Spectral gap of a quantum graph with eleven vertices and 16 wires

The wires are AB, AD, AH, BC, BI, CD, CE, CF, CG, DG, DH, EG, EJ, FH, FK, GH of length 1. The Hamiltonian is −d²/dx², with ψ continuous and outgoing slopes that add up to zero at each vertex, so λ₁ = 0. Bound the gap λ₂. How far does it rise when two vertices are merged?

Bounds are rounded outwards (lower ones down, upper ones up). Percentages and ratios come from the printed bounds.

Cutting BI, EJ or FK disconnects the graph, so rearrangement compares it only with an interval of the same length 16 (Nicaise): λ₂ ≥ π²/256 ≥ 0.0385.

From above, take ψ linear on each wire, with A = −5, B = −8, C = 1, D = −1, E = 8, F = 0, G = 3, H = −1, I = −12, J = 12, K = 1.

wire | ℓ | ∫ψ′² | ∫ψ | ∫ψ²
AB | 1 | 9 | −13/2 | 43
AD | 1 | 16 | −3 | 31/3
AH | 1 | 16 | −3 | 31/3
BC | 1 | 81 | −7/2 | 19
BI | 1 | 16 | −10 | 304/3
CD | 1 | 4 | 0 | 1/3
CE | 1 | 49 | 9/2 | 73/3
CF | 1 | 1 | 1/2 | 1/3
CG | 1 | 4 | 2 | 13/3
DG | 1 | 16 | 1 | 7/3
DH | 1 | 0 | −1 | 1
EG | 1 | 25 | 11/2 | 97/3
EJ | 1 | 16 | 10 | 304/3
FH | 1 | 1 | −1/2 | 1/3
FK | 1 | 1 | 1/2 | 1/3
GH | 1 | 16 | 1 | 7/3
all | 16 | 271 | −5/2 | 1060/3

With its mean removed, λ₂ ≤ 271/(1060/3 − (−5/2)²/16) = 52032/67765 ≤ 0.7679.

On all such functions, ∫ψ′² − 0.75∫ψ² has the diagonal (2.25, 2.25, 3.75, 3, 2.25, 2.25, 3, 3, 0.75, 0.75, 0.75) and the off-diagonals −1.125 for ℓ = 1. Of its pivots 2.25, 1.69, 3.00, 1.50, 1.62, 1.37, −4.92, 8.19, 0.221, 0.030, 0.144, one is negative, so these functions' gap exceeds 0.75. The rest of a general ψ vanishes at the vertices, adds its energy without a cross term, and costs at least π². By Cauchy–Schwarz, 1/λ₂ ≤ 1/0.75 + 1/π², so λ₂ ≥ 0.6970. Dividing the wires into equal elements, the same two arguments give:

length | nodes | lower | upper | width/upper | time
1 | 11 | 0.708 | 0.764 | 7.3% | 1 ms
1/2 | 27 | 0.717 | 0.731 | 1.9% | 2 ms
1/4 | 59 | 0.7190 | 0.7224 | 0.47% | 3 ms
1/8 | 123 | 0.71946 | 0.72029 | 0.12% | 10 ms

On a wire of length ℓ, a solution of energy k² is fixed by its end values, which allows an exact count. The number of levels below k² is Σ⌊kℓ/π⌋ plus the number of negative Gaussian pivots of the vertex matrix with diagonal Σ cot kℓ and off-diagonals −1/sin kℓ.

Here every kℓ is below π, so only the pivots count.

k | pivots, A to K | count
0.8483 | 2.64, 1.97, 3.51, 1.71, 1.87, 1.55, −6.79, 9.25, 0.244, 0.00040, 0.0029 | 1
0.84831 | 2.64, 1.97, 3.51, 1.71, 1.87, 1.55, −6.79, 9.25, 0.244, 0.00035, −0.019 | 2

The count alone gives 0.719612 ≤ λ₂ ≤ 0.719630, and its lower bound is 19 times the first one.

Merging is one constraint, so the new gap lies between λ₂ and λ₃. The same count gives λ₃ ≤ 0.8009, and is repeated for eight of the 55 pairs, starting where the trial ψ differs most.

merged | trial ψ at its vertices | new λ₂ ≥ | new λ₂ ≤ | change of midpoint
I with J | −12, 12 | 0.80088 | 0.80089 | +11%
C with I | 1, −12 | 0.77709 | 0.77710 | +8.0%
C with J | 1, 12 | 0.77108 | 0.77109 | +7.2%
E with H | 8, −1 | 0.76027 | 0.76028 | +5.6%
B with H | −8, −1 | 0.75129 | 0.75131 | +4.4%
A with D | −5, −1 | 0.77720 | 0.77721 | +8.0%
F with G | 0, 3 | 0.72353 | 0.72354 | +0.54%
C with F | 1, 0 | 0.71979 | 0.71980 | +0.02%

Among these, the largest rise is 11%, for I with J.